Bounds on the magnetization curve of the spin-1 Heisenberg antiferromagnet on the triangular kagome lattice, J = (1/2, 1)

Spins 1 sit on the infinite triangular kagome lattice (a kagome lattice with a small triangle set into each triangle). Its 2D cell has nine sites (A1 to A3, B1 to B6), and B5(0,−1) is B5 shifted by (0,−1) cells. Each cell's 18 bonds form two symmetry classes:
class 1, J₁ = 1/2: A1–B1, A1–B3, A1–B5(0,−1), A1–B6(0,−1), A2–B1, A2–B2, A2–B4, A2–B5, A3–B2, A3–B3, A3–B4(−1,0), A3–B6(−1,0) (making a connected net)
class 2, J₂ = 1: B1–B2, B1–B3, B2–B3, B4–B5, B4–B6, B5–B6 (making triangles)
H = Σ J Sᵢ·Sⱼ − h Σ Sᶻᵢ counts each bond once, with ħ = 1. Bound the ground-state energy per site e at every h ≥ 0, and the field h* at which all spins become polarized.

Decimal bounds and ranges are rounded outwards (lower ends down, upper ends up). Gaps and the trial energy's size come from the rounded bounds.

Let c₁, c₂ be the mean of ⟨S·S⟩ over each class, and m that of ⟨Sᶻ⟩, which by site letter is m = (1/3)m(A) + (2/3)m(B). Then e = (2/3)c₁ + (2/3)c₂ − hm. A piece with total spin T has Tᶻ ≤ T, so any rising line under its levels, plotted against T, is an operator inequality in Tᶻ. Averaged over the piece's symmetry copies, it holds for these means in any state. S₁, S₂, … are a piece's spins as listed, and a sum of spins shares its letter with its quantum number.

The bond A1–B1 has levels −2, −1, 1 at T = 0, 1, 2, so c₁ ≥ max[−2, m(A) + m(B) − 2, 2m(A) + 2m(B) − 3].
The bond B1–B2 likewise gives c₂ ≥ max[−2, 2m(B) − 2, 4m(B) − 3].
(a) On the triangle {A2, B1, B2}, T = S₁+S₂+S₃ gives S₁·S₂ + S₁·S₃ + S₂·S₃ = (1/2)T(T+1) − 3. Its lowest level for each T is −3, −2, 0, 3 at T = 0, 1, 2, 3, and Tᶻ averages to m(A) + 2m(B). So
  2c₁ + c₂ ≥ max[−3, m(A) + 2m(B) − 3, 2m(A) + 4m(B) − 4, 3m(A) + 6m(B) − 6].
(b) The triangle {B1, B2, B3} has the levels of (a), and Tᶻ averages to 3m(B). So
  3c₂ ≥ max[−3, 3m(B) − 3, 6m(B) − 4, 9m(B) − 6].

Minimizing e under these, with c₁ ≤ 1, c₂ ≤ 1, |m(A)| ≤ 1 and |m(B)| ≤ 1, gives a broken line:
h | optimal c₁, c₂ | optimal m(A), m(B) | e ≥
0 to 1 | −1, −1 | 0, 0 | −4/3
1 to 5/2 | −1/2, −1 | 1, 0 | −1 − (1/3)h
5/2 to 3 | 0, −2/3 | 1, 1/3 | −4/9 − (5/9)h
3 to 4 | 1/6, −1/3 | 1, 1/2 | −1/9 − (2/3)h
4 to 9/2 | 1/2, 0 | 1, 2/3 | 1/3 − (7/9)h
above 9/2 | 1, 1 | 1, 1 | 4/3 − h
As e is concave in h, and its slope is at least −1, only the corners need proof, each by a positive combination of the inequalities. For example:
  h = 0: e = (1/3)(2c₁ + c₂) + (1/3)c₂ ≥ −1 − 1/3 = −4/3
  h = 3: e = (1/3)(−m(A)) + (1/3)(2c₁ + c₂ − 2m(A) − 4m(B)) + (1/3)(c₂ − 2m(B)) ≥ −1/3 − 4/3 − 4/9 = −19/9
  h = 9/2: e = (1/2)(−m(A)) + (1/3)(2c₁ + c₂ − 3m(A) − 6m(B)) + (1/3)(c₂ − 3m(B)) ≥ −1/2 − 2 − 2/3 = −19/6

Trial states give upper bounds. In the cone state the spins have azimuth 0° at A1, 120° at A2, 240° at A3, 240° at B1, 0° at B2, 120° at B3, 0° at B4, 240° at B5, 120° at B6 in every cell, and one polar angle θ. So e ≤ −(2/3) sin²θ + (4/3) cos²θ − h cos θ, which is least at cos θ = (1/4)h, up to 1.
State 1 has each class-2 triangle at its lowest level with T = Tᶻ = 0, and the other spins up: c₁ = 0, c₂ = −1 and m = 1/3, so e ≤ −2/3 − (1/3)h.
State 2 has each class-2 triangle at its lowest level with T = Tᶻ = 1, shared equally by its sites, and the other spins up: c₁ = 1/3, c₂ = −2/3 and m = 5/9, so e ≤ −2/9 − (5/9)h.
State 3 has each class-2 triangle at its lowest level with T = Tᶻ = 2, shared equally by its sites, and the other spins up: c₁ = 2/3, c₂ = 0 and m = 7/9, so e ≤ 4/9 − (7/9)h.
State 4 has all spins up: c₁ = 1, c₂ = 1 and m = 1, so e ≤ 4/3 − h.

The pieces are added one at a time below. Gaps are relative to 0.666, the size of the trial energy at h = 0. The last column is what the inequalities allow once e is at most the trial energy, before that is rounded.
h | e ≥ from bonds | with (a) | with (b) | e ≤ | gap | m over its saturated value
0 | −2.667 | −1.667 | −1.334 | −0.666 (state 1) | 100% | ≤ 0.47
1 | −2.667 | −1.667 | −1.334 | −1.000 (state 1) | 50% | ≤ 0.56
2 | −2.667 | −2.000 | −1.667 | −1.333 (state 1) | 50% | ≤ 0.73
3 | −3.000 | −2.334 | −2.112 | −1.888 (state 2) | 34% | 0.27 to 0.86
4 | −3.334 | −3.000 | −2.778 | −2.666 (state 4) | 17% | 0.55 to 1.00

Above h = 9/2 the lower bound equals the polarized state's energy, so h* ≤ 9/2. The cone is lower than that state up to h = 4. Small tilts εu, with u = 1, −1, 0, 0, 2, −2, 2, 0, −2 on A1, A2, A3, B1, B2, B3, B4, B5, B6, do better. As Σ(uᵢ − uⱼ)² is 56 and 48 by class, they change a cell's energy by ε²/2 times hΣSᵢuᵢ² − ΣJSᵢSⱼ(uᵢ − uⱼ)² = 18h − 76, which is negative for h < 38/9. So 4.222 ≤ h* ≤ 4.500.